Bounds from concavity in the extended Hubbard model of poly(2,6-pyridinylene ketone)

An infinite chain of C6H3NO units is modelled by one π orbital on each of the sites A, C, D, E, F, G (carbon); B (imine nitrogen); L (carbonyl oxygen). Each cell's bonds, with the far end's cell offset in brackets, are of five types:
  α: G–L, with t = 2.6
  β: A–B, B–C, with t = 2.4
  γ: A–F, C–D, with t = 2.4
  δ: D–E, E–F, with t = 2.4
  ζ: C–G, G–A(1), with t = 2.2
Coordination numbers are 3 for A, C and G, 2 for B, D, E and F, and 1 for L.

  H = Σ_bonds [−t T_ij + V q_i q_j] + Σ_sites [(U/2) q_i² + ε q_i],

with T_ij = Σ_σ (c†_iσ c_jσ + h.c.) and q_i = n_i − 1. Here V = 1.5 and U = 6; ε = 0 on A, C, D, E, F and G; ε = −1.2 on B; ε = −2.4 on L. Energies are in eV. There is n = 1 electron per site, and e is the ground-state energy per site. What do energy bounds at other values of U prove about w = ⟨∂H/∂U⟩ per site, in any ground state at U = 6?

Bounds on e and w are rounded outwards (lower ones down, upper ones up). Gaps come from the printed numbers.

Here w = 0.125⟨q_i² on A and C⟩ + 0.0625⟨q_i² on B⟩ + 0.125⟨q_i² on D and F⟩ + 0.0625⟨q_i² on E⟩ + 0.0625⟨q_i² on G⟩ + 0.0625⟨q_i² on L⟩, averaged over equivalent terms. The ground state at U = 6 is a trial state at any other U, so e(U) ≤ e(6) + (U − 6)w. A lower bound at a larger U therefore limits w from below, and one at a smaller U from above.

Lower bounds come from Anderson's argument. In a symmetry-averaged state equivalent terms have equal means, so one cell of H − μ Σ q_i has the same mean as any cluster operator h with the same total coefficient for each type of term. That mean is at least the lowest level of h over all particle numbers, or the sum of these if several clusters share h. The equivalent sites are A ~ C and D ~ F. The coefficients are optimized on the sites A0 B0 E0 F0 (I) and C0 D0 G0 L0 (II), and then on B0 C0 D0 E0 F0 G0 L0 and A0 B0 C0 D0 G0 L0 A1, there with T_ij and S_i·S_j allowed on further pairs (S_i the spin at i), in 14 s a point. Sites are named by position, so B1 is site B of cell 1. Upper bounds are from matrix-product states of bond dimension up to 56. The gap between the two is given relative to the energy that the upper bound gains over uncorrelated sites, filled at random so as to minimize just the on-site terms. These have energy 0.

At U = 6, with sites numbered from 1 as listed, the coefficients on four sites, at μ = −1.06, round to
  h on I = −4.8 T_12 − 4.2 T_14 − 4.8 T_34 + 3.57 q_1² + 3 q_2² + 6.16 q_4² + 3 q_3² + 3 q_1 q_2 + 2.27 q_1 q_4 + 3 q_3 q_4 − 0.14 q_2 + 0.8 q_1 + 2.07 q_4 + 1.06 q_3.
  h on II = −2.6 T_34 − 0.6 T_12 − 4.4 T_13 + 2.43 q_1² − 0.16 q_2² + 3 q_3² + 3 q_4² + 1.5 q_3 q_4 + 0.73 q_1 q_2 + 3 q_1 q_3 − 1.34 q_4 + 1.32 q_1 + 0.05 q_2 + 1.06 q_3.
With 0, 1, 2, … electrons the lowest levels are about 20.21, 4.91, −6.87, −12.74, −16.475, −11.32, −4.08, 9.59, 27.79 on I; 12.41, 1.46, −6.29, −8.905, −8.908, −8.907, −7.26, 1.72, 14.59 on II. The proved minima give e ≥ [−16.4750 − 8.9076]/8 ≥ −3.173.

At U = 12, the coefficients on four sites, at μ = −0.37, round to
  h on I = −4.8 T_12 − 4.01 T_14 − 4.8 T_34 + 6.79 q_1² + 6 q_2² + 12.11 q_4² + 6 q_3² + 3 q_1 q_2 + 2.05 q_1 q_4 + 3 q_3 q_4 − 0.83 q_2 + 0.03 q_1 + 0.71 q_4 + 0.37 q_3.
  h on II = −2.6 T_34 − 0.79 T_12 − 4.4 T_13 + 5.21 q_1² − 0.11 q_2² + 6 q_3² + 6 q_4² + 1.5 q_3 q_4 + 0.95 q_1 q_2 + 3 q_1 q_3 − 2.03 q_4 + 0.71 q_1 + 0.03 q_2 + 0.37 q_3.
The levels are about 38.67, 17.95, 2.72, −5.63, −11.546, −5.78, 2.48, 17.52, 39.23 on I; 23.47, 8.85, −1.45, −6.510, −6.503, −6.505, −3.16, 6.41, 21.63 on II. The proved minima give e ≥ [−11.5465 − 6.5099]/8 ≥ −2.258. A separate certificate, not shown, has less rounded coefficients, and its own minima over all particle numbers give −2.257.

The table's other lower bounds, including all those on 7 sites, come from separate certificates that are not shown. Unless stated otherwise, what follows uses the better lower bound in each row.
U | lower bound, 4 sites | lower bound, 7 sites | upper bound | gap
0 | −4.593 | −3.792 | – | –
1.5 | −4.178 | −3.354 | – | –
3 | −3.808 | −2.968 | −2.931 | 1.3%
4.5 | −3.474 | −2.627 | – | –
6 | −3.173 | −2.325 | −2.279 | 2.0%
9 | −2.662 | −1.832 | – | –
12 | −2.257 | −1.469 | −1.421 | 3.4%
18 | −1.684 | −1.014 | – | –
24 | −1.319 | −0.761 | – | –

The chords from U = 6 are:
  to 0: w ≤ (−2.279 + 3.792)/6 ≤ 0.253
  to 1.5: w ≤ (−2.279 + 3.354)/4.5 ≤ 0.239
  to 3: w ≤ (−2.279 + 2.968)/3 ≤ 0.230
  to 4.5: w ≤ (−2.279 + 2.627)/1.5 ≤ 0.232
  to 9: w ≥ (−1.832 + 2.279)/3 ≥ 0.149
  to 12: w ≥ (−1.469 + 2.279)/6 ≥ 0.135
  to 18: w ≥ (−1.014 + 2.279)/12 ≥ 0.105
  to 24: w ≥ (−0.761 + 2.279)/18 ≥ 0.084
So 0.149 ≤ w ≤ 0.230, from U = 9 and 3. The trial state has 0.191 (uncertified). With four sites the range is 0.053 to 0.386. The short chord to 4.5 is not the best, and over so small a step the gap 0.046 amounts to 0.031 in w.

At U = 3 the best chords go to 4.5 and 1.5: w ≥ (−2.627 + 2.931)/1.5 ≥ 0.202 and w ≤ (−2.931 + 3.354)/1.5 ≤ 0.282, against 0.244 in the trial state.
At U = 12 the best chords go to 18 and 9: w ≥ (−1.014 + 1.421)/6 ≥ 0.067 and w ≤ (−1.421 + 1.832)/3 ≤ 0.137, against 0.101 in the trial state.
Thus w falls by at least 0.065 from U = 3 to 12. Concavity also fills in the table: e(7.5) is at least the average of −2.325 and −1.832, so at least −2.079, and at most −2.279 + 1.5 × (0.230) ≤ −1.934 eV.